Slowest relaxation of a stirred mixture of 3 species

N particles react by
2A ⇌ A + B, k = 2 forward, 4 back
2A ⇌ A + C, k = 6 forward, 4 back
2A ⇌ 2B, k = 2 forward, 8 back
A + B ⇌ 2B, k = 1 forward, 2 back
2B ⇌ B + C, k = 6 forward, 2 back
B + C ⇌ 2C, k = 9 forward, 3 back
at rates k·nn′/N, or k·n(n − 1)/N for like reactants. Bound the master equation's least nonzero decay rate Δ, over all compositions, as N → ∞.

All bounds are rounded outwards (lower ones down, upper ones up). The percentage width comes from the printed bounds.

Write dp/dt = −Hp/N. Detailed balance holds at A:B:C = 2:1:3, so H is similar to a sum of positive terms hᵢⱼ, one for each pair of particles. Two particles: H = [[20,−4,−4,−16,0,0], [−4,5,0,−4,0,0], [−12,0,4,0,0,0], [−4,−1,0,32,−2,0], [0,0,0,−12,11,−6], [0,0,0,0,−9,6]] on AA,AB,AC,BB,BC,CC. So a pair term has norm at most 37.081.

Upper bounds. The fractions obey a′ = −12a² + 3ab + 4ac + 18b², b′ = 6a² − 3ab − 24b² − 7bc + 3c², c′ = 6a² − 4ac + 6b² + 7bc − 3c². Near an equilibrium, linear observables are eigenfunctions up to an error of order 1/√N, so each nonzero eigenvalue x of the linearized dynamics is at least Δ. Its matrix is minus the Jacobian. For example, by composition A:B:C,
2:1:3 has [[33,−42,−8], [−21,75,−11], [−12,−33,19]]/6, x(6x² − 127x + 531) = 0, so Δ ≤ 5.735.

Lower bounds. H² sums products of pair terms that coincide (≥ 0), share one particle (T) or are disjoint (R ≥ 0). If T + tR ≥ κH for n particles and some fixed t, averaging over the n-subsets of N particles gives T + tR(n − 3)/(N − 3) ≥ κH(N − 2)/(n − 2). For large N the left side is at most H², so Δ ≥ κ/(n − 2). For n = 3, κ is the least generalized eigenvalue away from the zero mode. On the class of connected states on which H acts:
AAA,AAB,AAC,ABB,ABC,ACC,BBB,BBC,BCC,CCC: H = [[60,−8,−8,−16,0,0,0,0,0,0], [−12,30,0,−12,−4,0,−48,0,0,0], [−36,0,28,0,−4,−8,0,−16,0,0], [−12,−6,0,42,−2,0,−12,0,0,0], [0,−12,−4,−12,20,−6,0,−4,0,0], [0,0,−12,0,−9,14,0,0,0,0], [0,−4,0,−2,0,0,96,−4,0,0], [0,0,−4,0,−1,0,−36,54,−10,0], [0,0,0,0,0,0,0,−30,28,−18], [0,0,0,0,0,0,0,0,−18,18]], T = [[2592,−456,−512,−720,64,64,576,128,0,0], [−684,690,80,−276,−88,24,−3456,144,0,0], [−2304,240,592,432,−20,−120,576,−480,96,0], [−540,−138,72,870,−30,0,−1116,40,0,0], [288,−264,−20,−180,238,−102,288,−148,24,0], [432,108,−180,0,−153,128,0,36,0,0], [72,−288,16,−186,8,0,6228,−428,28,0], [144,108,−120,60,−37,6,−3852,1914,−546,144], [0,0,72,0,18,0,756,−1638,920,−522], [0,0,0,0,0,0,0,432,−522,378]], κ = −5.574
That proves nothing.

Lower bounds on Δ as n grows. Knabe's version uses only the n-particle gap ε and the pair term's norm, and the other columns are κ/(n − 2):
n | largest matrix | gap ε of H ≥ | Knabe (ε − 37.081)/(n − 2) | t = 0 | t = 1 | t = 100 | seconds
3 | 10 | 2.585 | none | fails (≈ −5.6) | fails (≈ −5.6) | fails (≈ −5.6) | 0.02
4 | 15 | 4.998 | none | fails (≈ −3.9) | fails (≈ −2.8) | 4.92 | 0.02
5 | 21 | 8.056 | none | fails (≈ −2.9) | fails (≈ −1.4) | 5.46 | 0.03
7 | 36 | 16.14 | none | fails (≈ −1.7) | 0.430 | 5.639 | 0.03
10 | 66 | 33.02 | none | fails (≈ −0.83) | 2.11 | 5.688 | 0.04
15 | 136 | 68.43 | 2.41 | fails (≈ −0.098) | 3.79 | 5.709 | 0.09
25 | 351 | 129.4 | 4.01 | 0.518 | 4.81 | 5.721 | 0.7

So 5.721 ≤ Δ ≤ 5.735, a width of 0.24% of the upper bound. A worst state (uncertified) at n = 25, t = 100 has mean composition 34:16:50%, against 33:17:50% for the best equilibrium above.